LiHe⁴⁺ at a bond length of 15, lowest δ state: a lower bound from the local energy, built term by term

An electron moves around two fixed nuclei on the z axis: A, of charge 3, at z = −7.5, and B, of charge 2, at z = 7.5. Its distances are a from A and b from B. E is the lowest level with angular momentum 2 about the z axis. In atomic units, without the constant Coulomb energy between A and B,
  H = −∇²/2 + V, with V = −3/a − 2/b.
A large variational calculation gives E ≈ −0.631622 (computed), and the continuum for this symmetry starts at 0. The task is to prove a lower bound without a basis set.

Use the prolate spheroidal coordinates λ = (a + b)/15 and μ = (a − b)/15, and let p = λ² − μ², so that λ ≥ 1, −1 ≤ μ ≤ 1 and V = 2μ/(15p) − 2λ/(3p). The lowest state is unique and has no nodes beyond those that its symmetry forces, so it is χ times a function of λ and μ, where χ = (x + iy)². As ∇²χ = 0, ∇²(χf) = χΔf, where Δf = ∇²f + 2∇χ·∇f/χ. Then
  |∇λ|² = 4(λ² − 1)/(225p), |∇μ|² = 4(1 − μ²)/(225p), ∇λ·∇μ = 0, Δλ = 8λ/(75p), Δμ = −8μ/(75p).

The local energy of φ = χ exp(−S) is
  W = Hφ/φ = V + ΔS/2 − |∇S|²/2.
For any state ψ of this form, integration by parts gives ⟨ψ|H − W|ψ⟩ = ∫|∇ψ − ψ∇φ/φ|²/2 ≥ 0, so E ≥ inf W (Barta's inequality). Here S must be finite inside the region. It may have cusps, but no kink across a surface, which would add a delta function to W. W is concave in the coefficients of S, so optimizing them is a convex problem with one constraint for each configuration, and only a few constraints are active. Adding a multiple of f to S changes W at the rate Δf/2 − ∇S·∇f. It can raise the best bound by at most its coefficient times the sum of these rates, weighted by the active constraints' Lagrange multipliers. Limits are for ε → 0⁺. Where W diverges, the constraint is that its leading coefficient is not negative, and the rates are those of that coefficient. The rates use the printed coefficients. Multipliers and optimized values are only computed. The multipliers add up to 1, apart from those where W diverges, and negligible ones are left out. “Proved” means that W ≥ the bound, with its denominators cleared, was verified rigorously for all configurations by Bernstein subdivision. Proved bounds are rounded down, and the gaps and their percentages come from the bounds and E as printed.

Start with S = αλ + βμ, for which
  W = −2α²(λ² − 1)/(225p) − 2β²(1 − μ²)/(225p) + 2(2α − 25)λ/(75p) + 2(5 − 2β)μ/(75p).
With β = 2.5 and α = 12.5, E ≥ −1.39 is proved, which leaves a gap of 0.76 to the computed E.
At the optimum, the active constraints are:
  (1) λ = 1.5, μ = 1 (on the axis, 3.8 from B): W = −2α²/225 + 8α/125 − 16β/375 − 52/75, multiplier 1
  (2) λ = 1, μ = ε − 1 (at A): εW → 2α/75 + 2β/75 − 2/5, multiplier 3.8
  (3) λ = 1 + ε, μ = 1 (at B): εW → 2α/75 − 2β/75 − 4/15, multiplier 2.2
Constraint (1) lies on μ = 1, where
  W = −2α²/225 + 2(5 − 2β)/(75(λ² − 1)) + 2(2α − 25)λ/(75(λ² − 1)).

Each new term comes from a scan of simple ones, with constants sized from the variational wave function. Every candidate in turn is added, with all the coefficients roughly optimized, and one is picked by how much of the gap it closes, with a penalty for a long Δf. The other candidates shown are sampled afterwards, favouring those that gain, but leaving out any that beat it or nearly tie. Pairs of the candidates shown are tried too, though some may be skipped. A pair is kept only if it looks clearly better than those tried that include the term picked and have no tiny coefficient. The search also tries dropping a term that it added earlier, or changing any constant in it. These tries are reported only when they are adopted.

Round 1. About 25 candidates are tried for a term γf, including these:
  f = λμ, Δf = 0.
  f = 1/λ, Δf = −8(1/λ³ + 2/λ)/(225p).
  f = μ²/λ, Δf = 8(1/λ − μ²/λ³ − 9μ²/λ)/(225p).
One more from the sample is left out, because its weighted sum of rates is unreliable.
With all the coefficients optimized again:
  f | rates at (1), (2), (3) | weighted sum | best γ | bound
  λμ | −0.22, 0, 0 | −0.22 | no gain (meaning under about 1% of what is left to gain)
  1/λ | 0.076, −0.027, −0.027 | −0.086 | no gain
  μ²/λ | 0.019, −0.08, −0.08 | −0.46 | −3.4 | −0.67
Keep μ²/λ, so that S = αλ + βμ + γμ²/λ.
With γ = −3.4, β = 2.5 and α = 6.2, E ≥ −0.671 is proved, which leaves a gap of 0.039.
At the optimum, the active constraints are:
  (1) λ = 1.4, μ = −1 (on the axis, 3.0 from A): multiplier 0.52
  (2) λ = 1, μ = −0.66 (between A and B, 2.6 from A): multiplier 0.41
  (3) λ = 1.4, μ = 1 (on the axis, 3.0 from B): multiplier 0.07
Constraint (1) lies on μ = −1, where
  W = 4γ/(225λ³) − 4γ/(25λ(λ² − 1)) + 2(2β − 5)/(75(λ² − 1)) + 2(2α − 25)λ/(75(λ² − 1)) − 2(α − γ/λ²)²/225.

Round 2. About 20 candidates are tried for a term δf, including these:
  f = ln(0.3 + λ² − μ²), Δf = (16(λ² − μ² − λ⁴ + μ⁴)/(0.3 + λ² − μ²)² − 8(2 − 7λ² − 7μ²)/(0.3 + λ² − μ²))/(225p).
  f = ln(0.2 + λ + μ), Δf = (24(λ − μ)/(0.2 + λ + μ) + 4(μ² − λ²)/(0.2 + λ + μ)²)/(225p).
  f = μ/(0.5 + λ), Δf = (−24μ/(0.5 + λ) − 24λμ/(0.5 + λ)² + 8μ(λ² − 1)/(0.5 + λ)³)/(225p).
  f = μ/(1 + λ), Δf = (−24μ/(1 + λ) − 24λμ/(1 + λ)² + 8μ(λ² − 1)/(1 + λ)³)/(225p).
  f = 1/(1.5 + μ), Δf = (24μ/(1.5 + μ)² + 8(1 − μ²)/(1.5 + μ)³)/(225p).
  f = μ⁴/λ², Δf = 8(2μ²/λ² − μ⁴/λ⁴ − 7μ⁴/λ²)/(75p).
The rates are left out, because not all their weighted sums are reliable.
With all the coefficients optimized again:
  f | best δ | bound
  ln(0.3 + λ² − μ²) | −0.45 | −0.661
  ln(0.2 + λ + μ) | −0.69 | −0.663
  μ/(0.5 + λ) | −0.75 | −0.667
  μ/(1 + λ) | −0.87 | −0.667
  1/(1.5 + μ) | −0.034 | −0.667
  μ⁴/λ² | no gain
Some of their pairs, including the one that looked best, as δf + ηg:
  f | g | best δ, η | bound
  1/(1.5 + μ) | μ⁴/λ² | −0.60, 1.9 | −0.651
  ln(0.3 + λ² − μ²) | μ/(0.5 + λ) | −0.46, −0.46 | −0.661
  ln(0.2 + λ + μ) | μ/(1 + λ) | −0.68, 0.90 | −0.663
  ln(0.3 + λ² − μ²) | 1/(1.5 + μ) | −0.48, −0.077 | −0.658
Keep 1/(1.5 + μ) and μ⁴/λ², so that S = αλ + βμ + γμ²/λ + δ/(1.5 + μ) + ημ⁴/λ².
With η = 2, δ = −0.7, γ = −5.65, β = 1.04 and α = 6.21, E ≥ −0.6514 is proved, which leaves a gap of 0.020.
At the optimum, the active constraints are:
  (1) λ = 1.259, μ = −0.86 (3.0 from A): multiplier 0.86
  (2) λ = 1, μ = −0.54 (between A and B, 3.5 from A): multiplier 0.14
  (3) λ = 1 + ε, μ = 1 (at B): εW → 2α/75 − 2β/75 − 2γ/25 + 8δ/1875 − 4η/25 − 4/15, multiplier 0.074
  (4) λ = 1, μ = ε − 1 (at A): εW → 2α/75 + 2β/75 − 2γ/25 − 8δ/75 − 4η/25 − 2/5, multiplier 0.037
Constraint (2) lies on λ = 1, where
  W = 4γ/225 + 8ημ²/75 + 2(2α − 25)/(75(1 − μ²)) + 2(5 − 2β)μ/(75(1 − μ²)) − 4γμ²/(25(1 − μ²)) − 8ημ⁴/(25(1 − μ²)) + 4δμ/(75(1 − μ²)(1.5 + μ)²) + 4δ/(225(1.5 + μ)³) − 2(β + 2γμ + 4ημ³ − δ/(1.5 + μ)²)²/225.

Round 3. Try other constants in the term 1/(1.5 + μ), written as 1/(1 + k + μ):
  k = 0.1: −0.6591
  k = 0.2: −0.6553
  k = 1: −0.6491
  k = 3: −0.6477
Keep k = 3, so that S = αλ + βμ + γμ²/λ + δ/(4 + μ) + ημ⁴/λ².
With η = 1.4, δ = −50, γ = −4.2, β = −1.34 and α = 6.6, E ≥ −0.6482 is proved, which leaves a gap of 0.017.

So far, S = 6.6λ − 1.34μ − 4.2μ²/λ − 50/(4 + μ) + 1.4μ⁴/λ²
gives E ≥ −0.6482. The gap is 2.2% of the first one, and 2.6% of the binding energy. Optimized, all the terms give −0.6477, and leaving out one that was added earlier would give:
  without μ²/λ: −0.667
  without 1/(4 + μ): −0.668

The search went further. Those steps are left out, as each gained little or was not proved, but they did lead to a better bound. The best one proved is E ≥ −0.6459, which leaves a gap of 0.014, and comes from
  S = 8.35λ − 1.6μ − 3.9μ²/λ − 54/(4 + μ) + 1.25μ⁴/λ² − 10λ/(3 + λ).